Order of two Bloch levels at M in a tetragonal lattice with space group P4₂/mnm

A particle in the infinite continuum has H = −∇² + V, with

V = 0.4 C₁ − 0.2 C₂
C₁ = cos x cos z + cos y cos z
C₂ = sin 2x sin y + sin x sin 2y

The coordinates are the phases bᵢ·r of the cell's reciprocal basis, so ∇² = ∂x² + ∂y² + 0.25∂z², with energies in units of ħ²b₁²/2m. Reciprocal vectors G = (h, j, l) have integer entries, and |G|² = h² + j² + 0.25l².

At Bloch vector k = (1/2, 1/2, 0), sector A is even under (x, y, z) → (−y + π, x + π, −z + π), and odd under (−y + π, x + π, z + π). Sector B is even under (x, y, −z) and (y + π, −x + π, z + π). Bound their lowest levels, E_A and E_B, and Δ = E_B − E_A.

Bounds are rounded outwards (lower ones down, upper ones up), and each term in a sum's upper bound is rounded up. Percentages, and bounds on Δ for this V, come from the printed numbers.

Term by term V ≥ −(0.4×2 + 0.2×2) = −1.2, and subdividing the cell proves V ≥ v = −0.871.

Sector A has symmetrized waves of kinetic energy 0.75, 1.5, 2.75, …, of which nine are needed.

function | kinetic energy t | mean square
f₁ = cos(x/2) sin(y/2) sin z | 0.75 | 1/8
f₂ = sin(3x/2 + y/2) sin z + sin(x/2 − 3y/2) sin z | 2.75 | 1/2
f₃ = sin(3x/2 − y/2) sin z + sin(x/2 + 3y/2) sin z | 2.75 | 1/2
f₄ = sin(3x/2 + y/2) sin 2z − sin(x/2 − 3y/2) sin 2z | 3.5 | 1/2
f₅ = sin(3x/2 − y/2) sin 2z − sin(x/2 + 3y/2) sin 2z | 3.5 | 1/2
f₆ = sin(5x/2 + y/2) sin z − sin(x/2 − 5y/2) sin z | 6.75 | 1/2
f₇ = sin(5x/2 − y/2) sin z − sin(x/2 + 5y/2) sin z | 6.75 | 1/2
f₈ = sin(5x/2 + 3y/2) sin z + sin(3x/2 − 5y/2) sin z | 8.75 | 1/2
f₉ = sin(5x/2 − 3y/2) sin z + sin(3x/2 + 5y/2) sin z | 8.75 | 1/2

C₁f₁ = (1/8) f₄ − (1/8) f₅
C₂f₁ = (1/8) f₂ + (1/8) f₃ + (1/8) f₆ + (1/8) f₇ − (1/8) f₈ − (1/8) f₉
Vf₁ = −0.025 f₂ − 0.025 f₃ + 0.05 f₄ − 0.05 f₅ − 0.025 f₆ − 0.025 f₇ + 0.025 f₈ + 0.025 f₉

So f₁ has energy θ = 0.75, and squared couplings (after normalization) w₂ = 0.025²×4 = 0.0025, w₃ = 0.025²×4 = 0.0025, w₄ = 0.05²×4 = 0.01, w₅ = 0.05²×4 = 0.01, w₆ = 0.025²×4 = 0.0025, w₇ = 0.025²×4 = 0.0025, w₈ = 0.025²×4 = 0.0025 and w₉ = 0.025²×4 = 0.0025. Orthogonal to f₁, H ≥ t + v ≥ 1.5 − 0.871 = 0.629. By the Schur complement, any E below 0.629 with Σ w/(t + v − E) ≤ θ − E is a lower bound. At E = 0.62 the sum is 0.005/1.259 + 0.02/2.009 + 0.005/5.259 + 0.005/7.259 ≤ 0.004 + 0.010 + 0.001 + 0.001 = 0.016, and θ − E = 0.13, so E_A ≥ 0.62. Temple's inequality gives nothing from f₁, since 0.629, the bound on the sector's second level, doesn't exceed θ. V averages −0.1 in f₄, so f₁ + u f₄ has energy (0.75 + 0.4 u + 13.6 u²)/(1 + 4 u²), and u = −0.019 gives E_A ≤ 0.75.

Sector B starts at t = 0.5, 0.75, 1.5, …, of which nine are needed.

function | t | mean square
g₁ = sin(x/2) cos(y/2) | 0.5 | 1/4
g₂ = sin(3x/2 + y/2) − sin(x/2 − 3y/2) | 2.5 | 1
g₃ = sin(3x/2 − y/2) − sin(x/2 + 3y/2) | 2.5 | 1
g₄ = sin(3x/2 + y/2) cos z + sin(x/2 − 3y/2) cos z | 2.75 | 1/2
g₅ = sin(3x/2 − y/2) cos z + sin(x/2 + 3y/2) cos z | 2.75 | 1/2
g₆ = sin(5x/2 + y/2) + sin(x/2 − 5y/2) | 6.5 | 1
g₇ = sin(5x/2 − y/2) + sin(x/2 + 5y/2) | 6.5 | 1
g₈ = sin(5x/2 + 3y/2) − sin(3x/2 − 5y/2) | 8.5 | 1
g₉ = sin(5x/2 − 3y/2) − sin(3x/2 + 5y/2) | 8.5 | 1

C₁g₁ = (1/4) g₄ + (1/4) g₅
C₂g₁ = (1/8) g₂ − (1/8) g₃ − (1/8) g₆ + (1/8) g₇ − (1/8) g₈ + (1/8) g₉
Vg₁ = −0.025 g₂ + 0.025 g₃ + 0.1 g₄ + 0.1 g₅ + 0.025 g₆ − 0.025 g₇ + 0.025 g₈ − 0.025 g₉

Here θ = 0.5, and w₂ = 0.025²×4 = 0.0025, w₃ = 0.025²×4 = 0.0025, w₄ = 0.1²×2 = 0.02, w₅ = 0.1²×2 = 0.02, w₆ = 0.025²×4 = 0.0025, w₇ = 0.025²×4 = 0.0025, w₈ = 0.025²×4 = 0.0025 and w₉ = 0.025²×4 = 0.0025. E must stay below 0.75 − 0.871 = −0.121. At E = −0.13 the sum is 0.005/1.759 + 0.04/2.009 + 0.005/5.759 + 0.005/7.759 ≤ 0.003 + 0.020 + 0.001 + 0.001 = 0.025, and θ − E = 0.63, so E_B ≥ −0.13. Temple fails, as −0.121 ≤ θ. V averages 0.1 in g₄, so g₁ + u g₄ has energy (0.5 + 0.4 u + 5.7 u²)/(1 + 2 u²), and u = −0.042 gives E_B ≤ 0.50.

So far −0.88 ≤ Δ ≤ −0.12, which already puts B lower. Now let P project on a sector's n functions of least kinetic energy, listed above or not. Ritz's upper bound ignores the rest. Schur's lower bound keeps the couplings to them, but lowers V to −0.871 among them. Aronszajn's lowers W = V + 0.871 ≥ 0 to WP(PWP)⁻¹PW, and also bounds the second level, which Temple's inequality needs.

sector | n | Ritz (upper) | Schur | Aronszajn | Temple | (upper − best lower)/splitting | time
A | 1 | 0.75 | 0.62 | 0.62 | no bound | 50% | 4 ms
A | 5 | 0.748 | 0.734 | 0.735 | 0.705 | 5.0% | 4 ms
A | 11 | 0.7401 | 0.7383 | 0.7383 | 0.7259 | 0.69% | 5 ms
A | 27 | 0.7385506 | 0.7385429 | 0.7385429 | 0.7384342 | 0.0029% | 7 ms
A | 62 | 0.73854361 | 0.73854347 | 0.73854347 | 0.73854006 | 5.4×10⁻⁵% | 14 ms
B | 1 | 0.50 | −0.13 | −0.13 | no bound | 241% | 5 ms
B | 3 | 0.500 | 0.463 | 0.465 | 0.221 | 13% | 5 ms
B | 8 | 0.4789 | 0.4767 | 0.4768 | 0.4300 | 0.80% | 6 ms
B | 20 | 0.47773 | 0.47696 | 0.47697 | 0.45513 | 0.29% | 7 ms
B | 45 | 0.477063 | 0.477047 | 0.477048 | 0.476356 | 0.0057% | 11 ms
B | 102 | 0.47704887 | 0.47704881 | 0.47704881 | 0.47704437 | 2.3×10⁻⁵% | 30 ms

Hence −0.26149480 ≤ Δ ≤ −0.26149460, and B is lower. Among all the levels at this k (uncertified), E_A is shared by bands 9 and 10 and E_B is shared by bands 3 and 4.

First-order perturbation theory gives Δ = −0.25. Second order gives 0.75 − 0.005/2 − 0.02/2.75 − 0.005/6 − 0.005/8 ≈ 0.738769 for A, which is provably too high, by about 0.086% of |Δ|. For B it gives 0.5 − 0.005/2 − 0.04/2.25 − 0.005/6 − 0.005/8 ≈ 0.478264, which is provably too high, by about 0.46% of |Δ|.

By Hellmann–Feynman, ⟨C⟩ is a level's slope in that term's amplitude. Every term has mean 0 in f₁ and g₁. The means in the converged states are uncertified, and the last column is proved.

term | mean in state A | in state B | Δ without the term
C₁ | −0.04 | −0.10 | [−0.251, −0.249]
C₂ | 0.04 | 0.05 | [−0.261, −0.260]